The monomer–dimer gas on a two-dimensional net with coordination 4 and 5

The infinite net has sites A to E in each cell (r₁,r₂). The bonds are A–B(1,0), A–C, A–D(1,−1), A–E, A–E(0,−1), B–C, B–D, B–D(0,−1), C–D, C–E, C–E(0,−1) and their translates, where a bare letter means cell 0. Dimers cover bonds, no two sharing a site, with activity z = 1/2. Bound the pressure p = lim (ln Z)/N per site.

Bounds are rounded outwards (lower ones down, upper ones up). Gaps and percentages come from the printed numbers.

By Heilmann–Lieb the matching polynomial's roots are real, with squares x ≤ 4(5 − 1) = 16. So p is the mean of g(x) = ½ ln(1 + (1/2)x), whose derivatives alternate in sign. By Godsil, ⟨xᵏ⟩ counts closed walks of length 2k on the tree of self-avoiding paths.

From A or C, the paths of 1, 2, … steps number 5, 16, 50, 156, 484, and the closed walks of 2, 4, … steps 5, 5² + 4×3 + 4 = 41, 5³ + 2×5×16 + 4×3² + 4² + 50 = 387, then 3915 and 41301.
From B or D, the paths of 1, 2, … steps number 4, 14, 44, 142, 442, and the closed walks of 2, 4, … steps 4, 4² + 2×4 + 2×3 = 30, 4³ + 2×4×14 + 2×4² + 2×3² + 44 = 270, then 2656 and 27542.
From E, the paths of 1, 2, … steps number 4, 16, 48, 144, 452, and the closed walks of 2, 4, … steps 4, 4² + 4×4 = 32, 4³ + 2×4×16 + 4×4² + 48 = 304, then 3104 and 32996.
With four rings of 3 bonds per cell, the mean first departs from that on the tree of all non-reversing paths at k = 3: 1642/5 − 6×4/5 = 1618/5.

For k = 0, 1, …, the moments mₖ = ⟨xᵏ⟩ begin 1, 22/5, 174/5, 1618/5, 16246/5, 170682/5, 1847838/5, 20436942/5. The means of (16 − x)xᵏ begin 58/5, 178/5, 1166/5, 9642/5, 89254/5, 883074/5.

A Gauss, Radau or Lobatto rule replaces the spectrum by a few weighted nodes with the same moments up to order K, fixing none, one or both ends of x's range as nodes. The others are the roots of a polynomial that is orthogonal under the weight which vanishes at those ends. The rule integrates a Hermite interpolant of g, whose remainder has one sign, so rules with a node at 0 give lower bounds and the others upper bounds.
K = 1: Lobatto gives (29/40) g(0) + (11/40) g(16), so p ≥ 0.302.
   Gauss gives g(22/5), so p ≤ 0.582.
K = 2: Radau gives (193/435) g(0) + (242/435) g(87/11), so p ≥ 0.445.
   Radau gives 0.8971 g(89/29) + (193/1875) g(16) ≈ 0.4171 + 0.1131, so p ≤ 0.531.
K = 3: Lobatto gives 0.38533 g(0) + 0.57513 g(583/89) + (133/3364) g(16) ≈ 0 + 0.418 + 0.043, so p ≥ 0.461.
   Gauss, from the roots of 193x² − 2131x + 2660, gives 0.6371 g(1.435) + 0.36286 g(9.6068) ≈ 0.1723 + 0.3190, so p ≤ 0.492.
K = 4: Radau, from the roots of 19x² − 271x + 746, gives (537/1865) g(0) + 0.45560 g(3.7263) + 0.25646 g(10.537) ≈ 0 + 0.239628 + 0.235371, so p ≥ 0.474.
   Radau, from the roots of 4493x² − 43961x + 44590, gives 0.58080 g(1.1493) + 0.4039 g(8.635) + 0.01530 g(16) ≈ 0.1319 + 0.3375 + 0.0168, so p ≤ 0.487.
K = 5: Lobatto, from the roots of 49x² − 638x + 1525, gives 0.26246 g(0) + 0.43399 g(3.1546) + 0.29766 g(9.866) + (7/1188) g(16) ≈ 0 + 0.2054 + 0.2650 + 0.0065, so p ≥ 0.4769.
   Gauss, from the roots of 537x³ − 9376x² + 40039x − 23660, gives 0.4631 g(0.7015) + 0.34633 g(5.6576) + 0.19060 g(11.101) ≈ 0.06962 + 0.23248 + 0.17912, so p ≤ 0.4813.
K = 6: Radau, from the roots of 845x³ − 17386x² + 100549x − 140584, gives 0.2117 g(0) + 0.3634 g(2.056) + 0.276614 g(7.06339) + 0.14831 g(11.456) ≈ 0 + 0.12847 + 0.20900 + 0.14136, so p ≥ 0.4788.
   Radau, from the roots of 520325x³ − 8462378x² + 32705181x − 16747640, gives 0.43251 g(0.60254) + 0.3400 g(5.020) + 0.2253 g(10.64) + 0.002209 g(16) ≈ 0.05695 + 0.21345 + 0.20769 + 0.00243, so p ≤ 0.4806.

Gaps are relative to the last row's midpoint, p ≈ 0.480, and some odd K are skipped.
K | p ≥ | p ≤ | gap/p
6 | 0.4788 | 0.4806 | 0.38%
7 | 0.47910 | 0.47979 | 0.14%
8 | 0.47939 | 0.47968 | 0.060%
10 | 0.479490 | 0.479539 | 0.010%
12 | 0.4795061 | 0.4795148 | 0.0018%
14 | 0.4795089 | 0.4795106 | 0.00035%
These rules and 14 exact moments took 2 s. The Mayer series begins 11/10 − 87/40 + 809/120 − 8123/320 ≈ −19.72, with growing terms. Over a range of z, K = 8 gives:
z | p ≥ | p ≤
1/8 | 0.194991 | 0.194992
1/4 | 0.316374 | 0.316394
1/2 | 0.47939 | 0.47968
1 | 0.6812 | 0.6834
2 | 0.9149 | 0.9240
5 | 1.257 | 1.292

The covered share of the sites is ρ = ⟨zx/(1 + zx)⟩. Its derivatives in x alternate too, and the rules without the top node are Padé approximants. These are the first few.
ρ ≤ 22z/(5 + 22z) = 0.6875
ρ ≥ 242z/(55 + 435z) ≥ 0.4440
ρ ≤ (4246z + 13300z²)/(965 + 10655z + 13300z²) ≤ 0.5665
ρ ≥ (418z + 2656z²)/(95 + 1355z + 3730z²) ≥ 0.5120
ρ ≤ (11814z + 112834z² + 118300z³)/(2685 + 46880z + 200195z² + 118300z³) ≤ 0.5377
K = 14 gives 0.529729 ≤ ρ ≤ 0.529748. The Bethe approximation, which ignores rings, gives p ≈ 0.4814, and that lies 0.39% of p above the upper bound.